Choosing N-representability conditions beyond P, Q and G: 8 electrons in 6 orbitals of hydroxyacetone with its C4–O5 bond stretched to 2.80 Å

Hydroxyacetone (C₃H₆O₂, SMILES CC(=O)CO, with its heavy atoms numbered from the left), with its C4–O5 bond stretched from 1.40 to 2.80 Å. Bond lengths in Å: C4–H10 1.10. We keep 8 electrons in 6 localized RHF/6-31G orbitals, and freeze the other 32. Filled in the mean field: 1 = sp(O5), 2 = σ(C4–H10), 3 = p(O5), 4 = σ(C4–O5). Empty: 5 = σ*(C4–O5), 6 = σ*(C4–H10).

H = Σ h_pq E_pq + ½ Σ (pq|rs)(E_pq E_rs − δ_qr E_ps), where E_pq = a_p†a_q + b_p†b_q, and a and b annihilate up and down electrons. Our bounds are for this finite model, defined by these rounded integrals, with h_pq = h_qp, (pq|rs) = (qp|rs) = (rs|pq) and all others zero. Repulsion integrals under 5 were replaced by their mean field. All energies are in millihartree.
h11 = −4402, h22 = −2663, h33 = −3879, h44 = −3304, h55 = −2878, h66 = −1767, h12 = −4, h14 = −87, h15 = 49, h23 = −3, h24 = −54, h25 = −65, h26 = −146, h36 = 15, h45 = 684, h46 = 33, h56 = −121
(11|11) = 869, (11|22) = 172, (11|33) = 733, (11|44) = 524, (11|55) = 394, (11|66) = 169, (22|22) = 686, (22|33) = 170, (22|44) = 271, (22|55) = 397, (22|66) = 633, (33|33) = 773, (33|44) = 504, (33|55) = 380, (33|66) = 167, (44|44) = 473, (44|55) = 424, (44|66) = 264, (55|55) = 488, (55|66) = 385, (66|66) = 636
(13|13) = 123, (14|14) = 72, (15|15) = 43, (24|24) = 12, (25|25) = 29, (26|26) = 158, (34|34) = 24, (35|35) = 14, (45|45) = 191, (46|46) = 9, (56|56) = 21
(11|14) = −12, (11|15) = 5, (11|24) = 10, (11|25) = 11, (11|26) = 14, (11|36) = −5, (11|45) = −235, (11|46) = −16, (11|56) = 16, (22|14) = 11, (22|15) = −13, (22|24) = −8, (22|25) = −6, (22|26) = 7, (22|45) = 134, (22|46) = 25, (33|24) = 9, (33|25) = 10, (33|26) = 14, (33|36) = −5, (33|45) = −221, (33|46) = −15, (33|56) = 15, (44|14) = 21, (44|15) = −16, (44|24) = 13, (44|25) = 15, (44|26) = 44, (44|45) = −96, (44|46) = −8, (44|56) = 12, (55|14) = 15, (55|15) = −16, (55|24) = 12, (55|25) = 12, (55|26) = 91, (55|45) = 34, (66|14) = 11, (66|15) = −12, (66|24) = −10, (66|25) = −6, (66|26) = −22, (66|45) = 129, (66|46) = 23
(13|34) = 7, (13|35) = −5, (14|15) = −55, (24|25) = 18, (24|26) = 14, (24|46) = 6, (24|56) = 12, (25|26) = 7, (25|46) = 11, (25|56) = 21, (26|45) = 43, (26|46) = −8, (34|35) = −18, (45|46) = 12, (45|56) = −8, (46|56) = 12

How cheaply can we bound the energy E of the lowest singlet to within 0.1? The variational 2-RDM (two-electron reduced density matrix) lower bound, or bootstrap, is a semidefinite program. Its unknowns are the one- and two-body moments (expectation values), and it minimizes ⟨H⟩ under conditions that the true state meets. The moments that it finds, the minimizer, need not be those of any state. They can be taken real, and averaged over spin rotations. We start with the sum rules ⟨N⟩ = 8, ⟨E_pq N⟩ = 8⟨E_pq⟩ and ⟨S²⟩ = 0, and with ⟨O†O⟩ ≥ 0 for every O that removes two electrons (the P condition), adds two (Q) or moves one (G). At each step we try further conditions, going on to larger ones, up to a limit, if none gains much. We shortlist them by their results, and from that list keep the cheapest that meets the target, or else the cheapest that gains at least half as much as the best.

For orbital 1, say, α1 = a1†a1, β1 = b1†b1, α1′ = 1 − α1, n1 = E11, m1 = 2 − n1, S1 is its spin, and d1 projects on double occupation. A configuration lists the number of electrons in each orbital. The upper bound comes from a trial state, here the lowest singlet eigenvector, at −16774.570. Its main configurations, with their weights rounded down, are 222200 76.3%, 222020 17.9%, 222110 3.7%, 202202 0.64%, 222011 0.31%, 212111 0.26%. Numbers are computed in floating point unless they are called proved. Proved bounds are rounded outwards. Unproved energies and gains can be off by 1 in their last digit, as we round them so that they add up. Working uses the printed numbers, an expectation value given without working uses the unrounded moments, and a 0 may be a small number rounded.

Step 1. P, Q and G give −16776.851, which leaves a gap of 2.281. We show a few of the moments, rounded, in units of 10⁻⁴. We mostly pick ones that differ a lot from the trial state's, or that a test below depends on.
moment | meaning | trial state | minimizer
m2m4 | holes in σ(C4–H10) times holes in σ(C4–O5) | 114 | 193
m2n5 | holes in σ(C4–H10) times electrons in σ*(C4–O5) | 122 | 205
m2n6 | holes in σ(C4–H10) times electrons in σ*(C4–H10) | 375 | 447
n5n6 | electrons in σ*(C4–O5) times electrons in σ*(C4–H10) | 146 | 235
E52² | a pair from σ(C4–H10) to σ*(C4–O5) | −196 | −554
E62² | a pair from σ(C4–H10) to σ*(C4–H10) | −1813 | −1935
E42E52 | electrons from σ(C4–H10) to σ(C4–O5) and from σ(C4–H10) to σ*(C4–O5) | 37 | 90
Against the trial state, the minimizer changes the terms of H that move no electrons by +2.35. Among the others, it saves most on moving a pair from σ(C4–H10) to σ*(C4–H10) (−1.92), then a pair from σ(C4–H10) to σ*(C4–O5) (−1.04), then an electron from σ(C4–H10) to σ*(C4–H10) (−0.91).

Erdahl's T1 condition is ⟨O†O + OO†⟩ ≥ 0 for any sum O of products of three annihilators. The three-body terms cancel. T2 is like T1, but for products of a creator followed by two annihilators. The negative eigenvalues of the whole T1 matrix, over spin orbitals, add up to −462 in those units, with most weight on products of the orbitals 256 (19%), 246 (18%), 456 (12%) and 245 (12%). Those of T2 add up to −2823, led by 4†26 (8%), 5†26 (8%), 2†45 (6%) and 6†46 (5%).

To find the numbered tests, we scan thousands of simple inequalities at the minimizer, and pick a few that it breaks, favouring short ones with a large estimated gain.

(1) This tests the amplitude for moving an electron from σ*(C4–O5) to σ*(C4–H10) with the T1 operators u = a2b2a6, v = a4b5a6 and w = a2b2a5, writing (u,v) for ⟨u†v + vu†⟩.
(u,u) = ⟨α2β2α6 + α2′β2′α6′⟩ = ⟨α6 + α2′β2′ − α2′α6 − β2′α6⟩ = 134 + 107 − 116 − 107 = 18
(v,v) = ⟨α4β5α6 + α4′β5′α6′⟩ = ⟨α4′ − α4′β5 − α4′α6 + β5α6⟩ = 2066 − 1860 − 63 + 71 = 214
(w,w) = ⟨α2β2α5 + α2′β2′α5′⟩ = ⟨α5 + α2′β2′ − α2′α5 − β2′α5⟩ = 2071 + 107 − 49 − 54 = 2075
(u,v) = ⟨a4†b5†b2a2⟩ = 45
(u,w) = ⟨a6†a5 − a6†a5α2′ − a6†a5β2′⟩ = 193 − 2 − 0 = 191
(v,w) = 0
For O = 11u − 2v − w, (O,O) = 121(18) + 4(214) + 2075 − 44(45) − 22(191) + 4(0) = −1073, which is impossible. The trial state gives 482. Mixing in 1073/1555 ≈ 69% of the trial state would repair it, so alone it can close at most that much of the gap.

Braces limit O to some orbitals. Three sets in braces give the orbitals for each of O's three factors. Doublet or quartet limits O to that spin.
A condition's cost is its number of Lagrange multipliers: one for an equation or inequality, and r(r + 1)/2 for each spin block with r rows, which makes 2034 for P, Q and G. Its least eigenvalue is that of its matrix at the current minimizer, in the moments' units, with a row for each distinct product of operators. Its gain is the rise in the bound when we add it and solve again.
To search for good orbitals for a type of condition, we estimate the gains of many choices, solve with up to three of the most promising, and list the best. Other candidates may just take the orbitals of a numbered test. In all we solve with 13 conditions, and list 7.
condition | cost | least eigenvalue | gain
(1) alone | 1 | – | 0.207
T2 on {2,4}†{2}{5,6} | 46 | −14 | 0.543
T1 on {2,4}{2,5}{5,6} | 88 | −29 | 1.201
T1 on {4,5}{2,4,6}{2,5,6} | 181 | −41 | 1.836
T1 on {2,4,5,6} | 220 | −42 | 1.963
quartet T2 on {1,2,4,6}†{2,5,6}{4,5,6} | 300 | −35 | 1.659
T2 on {2,5,6} | 423 | −26 | 1.016
We keep T1 on {2,4}{2,5}{5,6}, and the gap falls to 1.080.

Step 2. The unit is now 10⁻⁵.
moment | meaning | trial state | minimizer
d6 | σ*(C4–H10) doubly occupied | 844 | 853
m3 | holes in p(O5) | 10 | 70
m2n6 | holes in σ(C4–H10) times electrons in σ*(C4–H10) | 3754 | 3949
S3·S5 | spin correlation of p(O5) and σ*(C4–O5) | 0 | −23
E52E64 | electrons from σ(C4–H10) to σ*(C4–O5) and from σ(C4–O5) to σ*(C4–H10) | −3638 | −4655

The negative eigenvalues of T1 add up to −1437, led by 256 (23%), 246 (19%), 456 (12%) and 245 (12%). Those of T2 add up to −8856, led by 4†26 (7%), 5†45 (7%), 5†26 (6%) and 4†45 (6%).

(2) X = α6 + β6 − α2′ takes integer values, so X(X − 1) ≥ 0.
⟨½X(X − 1)⟩ = ⟨α2′ − α2′α6 − α2′β6 + α6β6⟩ = 1115 − 1043 − 931 + 853 = −6, which is impossible. The trial state gives 22.9. So alone it can close at most 6/28.9 ≈ 21% of the gap.

(3) This tests the amplitude for moving an electron from σ*(C4–O5) to σ*(C4–H10) with the T1 operators u = a2a6b6, v = a2b5a6 and w = a2a5b5.
(u,u) = ⟨α2α6β6 + α2′α6′β6′⟩ = ⟨α2′ − α2′α6 − α2′β6 + α6β6⟩ = −6, which is already impossible
(v,v) = ⟨α2β5α6 + α2′β5′α6′⟩ = ⟨α2′ − α2′β5 − α2′α6 + β5α6⟩ = 263
(w,w) = ⟨α2α5β5 + α2′α5′β5′⟩ = ⟨α2′ − α2′α5 − α2′β5 + α5β5⟩ = 18800
(u,v) = ⟨b6†b5α2′ − b6†b5α6⟩ = 33
(u,w) = ⟨a6†b6†b5a5⟩ = 258
(v,w) = ⟨a6†a5α2′ − a6†a5β5⟩ = −1697
For O = 20u − 8v − w, (O,O) = 400(−6) + 64(263) + 18800 − 320(33) − 40(258) + 16(−1697) = −14800, which is impossible. The trial state gives 3015.

We can ask that a few orbitals have a positive reduced density matrix, with only the electron numbers and spins that the other orbitals can complete. Its higher moments are new unknowns, shared with any other condition on those orbitals. A triangle inequality says that the probabilities of an occupation pattern on three spin orbitals and of its opposite have a nonnegative sum. A density matrix has a row for each allowed state. Higher moments are chosen to make the least eigenvalue as large as possible, even where kept conditions share them.
We solve with 16 conditions, and list 9.
condition | cost | least eigenvalue | gain
(2) alone | 1 | – | 0.002
density matrix of {2,6} | 15 | −1.6 | 0.003
T1 on {2,5,6} | 37 | −37 | 0.162
quartet T2 on {2,4,6}†{2,5}{4,5} | 45 | −72 | 0.158
T1 on {2,4,5,6} | 220 | −165 | 0.762
T1 on {2,5}{2,5,6}{1,4,5,6} | 328 | −154 | 0.752
T2 on {2,4,5}†{2,6}{2,5,6} | 345 | −139 | 0.530
T2 on {2,4,6} | 423 | −73 | 0.109
all triangle inequalities | 440 | −5.8 | 0.002
We keep T1 on {2,4,5,6}, and the gap falls to 0.318.

Step 3.
moment | meaning | trial state | minimizer
m3 | holes in p(O5) | 10 | 104
m3n6 | holes in p(O5) times electrons in σ*(C4–H10) | 0 | 191
E62 | an electron from σ(C4–H10) to σ*(C4–H10) | −4512 | −4497
E62² | a pair from σ(C4–H10) to σ*(C4–H10) | −18133 | −18183
E62E54 | electrons from σ(C4–H10) to σ*(C4–H10) and from σ(C4–O5) to σ*(C4–O5) | −4947 | −5147

The negative eigenvalues of T1 add up to −302, led by 245 (32%), 366 (28%), 166 (8%) and 455 (7%). Those of T2 add up to −3149, led by 2†36 (10%), 4†45 (8%), 5†45 (6%) and 2†16 (5%).

(4) This tests the amplitude for moving a pair from σ(C4–H10) to σ*(C4–H10) with the T1 operators u = a3a6b6 and v = a2b2a3.
(u,u) = ⟨α3α6β6 + α3′α6′β6′⟩ = ⟨α3′ − α3′α6 − α3′β6 + α6β6⟩ = 52 − 52 − 44 + 848 = 804
(v,v) = ⟨α2β2α3 + α2′β2′α3′⟩ = ⟨1 − α2′ − β2′ − α3′ + α2′β2′ + α2′α3′ + β2′α3′⟩ = 100000 − 1074 − 1074 − 52 + 861 + 40 + 41 = 98742
(u,v) = ⟨a6†b6†b2a2⟩ = −9091
For O = 11u + v, (O,O) = 121(804) + 98742 + 22(−9091) = −3976, which is impossible. The trial state gives 1927.

We solve with 12 conditions, and list 6.
condition | cost | least eigenvalue | gain
T1 on {2,3,6} | 37 | −33 | 0.021
density matrices of {2,3,6}, {2,4,6} and {4,5,6} | 273 | −5.4 | 0.190
T1 on {2,5}{2,5,6}{1,4,5,6} | 328 | −29 | 0.038
T2 on {2,4,5,6}†{3}{2,4,6} | 378 | −38 | 0.025
T2 on {2,3,6} | 423 | −10 | 0.001
all triangle inequalities | 440 | 4.2 | 0.000
The last addition has cut the gain of T1 on {2,5}{2,5,6}{1,4,5,6} from 0.752 to 0.038. We keep the density matrices of {2,3,6}, {2,4,6} and {4,5,6}, and the gap falls to 0.128.

Step 4.
moment | meaning | trial state | minimizer
m3 | holes in p(O5) | 10 | 33
m1m2 | holes in sp(O5) times holes in σ(C4–H10) | 9 | 75
m1n6 | holes in sp(O5) times electrons in σ*(C4–H10) | 15 | 84
E62 | an electron from σ(C4–H10) to σ*(C4–H10) | −4512 | −4463
E62E54 | electrons from σ(C4–H10) to σ*(C4–H10) and from σ(C4–O5) to σ*(C4–O5) | −4947 | −5109
Against the trial state, the minimizer changes the terms of H that move no electrons by +0.288. Among the others, it saves most on moving two electrons from σ(C4–H10) and σ(C4–O5) to σ*(C4–O5) and σ*(C4–H10) (−0.108), then an electron from σ(C4–H10) to σ*(C4–H10) (−0.103), then a pair from σ(C4–H10) to σ*(C4–H10) (−0.075).

The negative eigenvalues of T1 add up to −151, led by 166 (16%), 245 (13%), 256 (11%) and 246 (10%). Those of T2 add up to −1531, led by 2†16 (10%), 4†45 (5%), 5†45 (4%) and 2†36 (4%).

T2′ extends T2 by letting each of its two squares add its own single annihilators, on any of the same orbitals, to O.
We solve with 25 conditions, and list 10.
condition | cost | least eigenvalue | gain
quartet T2 on {1,4,5,6}†{2,6}{5,6} | 78 | −6.1 | 0.003
T1 on {1,2,4,6} | 220 | −5.8 | 0.002
density matrices of {1,2,3}, {1,4,5} and {2,5,6} | 273 | −0.95 | 0.019
T2 on {1,4}†{1,5}{4,5,6} | 308 | −0.70 | 0.002
T1 on {2,5}{2,5,6}{1,4,5,6} | 328 | −5.6 | 0.007
T1 on {2,5,6}{2,5,6}{1,4,5,6} | 379 | −11 | 0.013
T1 on {2,4,6}{1,2,5,6}{2,4,5,6} | 685 | −14 | 0.024
T1 on {1,2,4,5,6} | 875 | −16 | 0.029
T2 on {2,4,5}†{2,4,6}{2,5,6} | 1074 | −8.5 | 0.017
T2′ on {4,5,6}†{2,6}{2,4,5,6} | 1110 | −17 | 0.038
We keep T1 on {1,2,4,5,6}, and the gap falls to 0.099.

These four additions cost 1456, and meet the target. Leaving out each addition in turn would lose 0.000, 0.000, 0.130 and 0.029. So T1 on {2,4,5,6}, the costliest that the target can spare, could now be dropped, which would save 220 and leave a gap of 0.099. For comparison, P, Q and G would leave 0.202 with all of T1 at a cost of 2695, or 0.002 with all of T2′ at a cost of 30201.

For the conditions that we kept, the Lagrange multipliers write H as a constant plus terms with nonnegative expectation values (a sum-of-squares certificate, too long to print). Rounding them and the trial state, checking in exact arithmetic and rounding the result outwards proves −16774.670 ≤ E ≤ −16774.570.
Evaluating the certificate in the trial state shows where the remaining gap is, rounded so as to add up: 0.003 in P, 0.019 in Q, 0.040 in G, 0.015 in the density matrices of {2,3,6}, {2,4,6} and {4,5,6} and 0.022 in T1 on {1,2,4,5,6}. The other conditions have under 0.001 each.